Building the Kantorovich potential of three electrons on 6 sites of a simple cubic lattice

A finite lattice model has three electrons, at most one per site. The sites are A (0,0,0), B (0,0,1), C (0,1,1), D (0,2,1), E (1,2,1), F (0,0,2). The screened pair energy 200 exp(−r/3)/r is rounded to w = 143, 88, 51, 42, 36 at squared distances r² = 1, 2, 4, 5, 6. The mean occupations are ρ = A 0.25, B 0.65, C 0.25, D 0.65, E 0.25, F 0.95. A plan is a mixture of configurations (lists of occupied sites) with these means, and V is the least mean repulsion of any plan. No quantum state with these occupations has less.

The pair energies are
    B   C   D   E   F
A 143  88  42  36  51
B     143  51  42 143
C         143  88  88
D             143  42
E                  36

Given any potential u on the sites, call a configuration's repulsion minus its sum of u its net energy. If c is the lowest of the 20 net energies, averaging gives V ≥ c + Σ u_i ρ_i. Start from the potential of ρ less the one unit of charge nearest the site (its own first), rounded: u = A 98, B 201, C 206, D 105, E 84, F 157. The lowest is CEF, with c = 212 − 206 − 84 − 157 = −235, so V ≥ −235 + 445.05 = 210.05.

If every lowest configuration has at most k electrons in a set S, but ρ(S) > k, raising u on S by δ gains δ(ρ(S) − k), until a fuller configuration ties. Each step scans many sets for an S with a large gain. It lists the configurations that are lowest, then one that ties with them soonest and its present net energy.
1. S = ABDE has ρ = 1.8 but gets 1 from CEF. BDF has 2 there, at 236 − 201 − 105 − 157 = −227, so δ = 8. Now u = (106, 209, 206, 113, 92, 157), c = −243, V ≥ 216.45.
2. S = ABE has ρ = 1.15 but gets 1 from BDF, CEF. BEF has 2 there, at 221 − 209 − 92 − 157 = −237, so δ = 6. Now u = (112, 215, 206, 113, 98, 157), c = −249, V ≥ 217.35.
3. S = ADE has ρ = 1.15 but gets 1 from BDF, BEF, CEF. ADF has 2 there, at 135 − 112 − 113 − 157 = −247, so δ = 2. Now u = (114, 215, 206, 115, 100, 157), c = −251, V ≥ 217.65.
4. S = ABC has ρ = 1.15 but gets 1 from ADF, BDF, BEF, CEF. ACF has 2 there, at 227 − 114 − 206 − 157 = −250, so δ = 1. Now u = (115, 216, 207, 115, 100, 157), c = −252, V ≥ 217.8.
5. S = ABCDE has ρ = 2.05 but gets 2 from ACF, ADF, BDF, BEF, CEF. BCE has 3 there, at 273 − 216 − 207 − 100 = −250, so δ = 2. Now u = (117, 218, 209, 117, 102, 157), c = −256, V ≥ 217.9.

The lowest configurations can now be mixed into ρ, and such a plan attains the bound:
probability | configuration | repulsion | sum of u
0.5 | BDF | 51 + 143 + 42 = 236 | 492
0.15 | ADF | 42 + 51 + 42 = 135 | 391
0.1 | ACF | 88 + 51 + 88 = 227 | 483
0.1 | BEF | 42 + 143 + 36 = 221 | 477
0.1 | CEF | 88 + 88 + 36 = 212 | 468
0.05 | BCE | 143 + 42 + 88 = 273 | 529
Hence V = 0.5·236 + 0.15·135 + 0.1·227 + 0.1·221 + 0.1·212 + 0.05·273 = 217.9, which is 79.3 below the mean field, Σ_{i<j} w_ij ρ_i ρ_j ≈ 297.2. Relative to that 79.3, the gap was 9.9% initially, 1.8% after step 1, 0.32% after step 3 and 0.13% after step 4.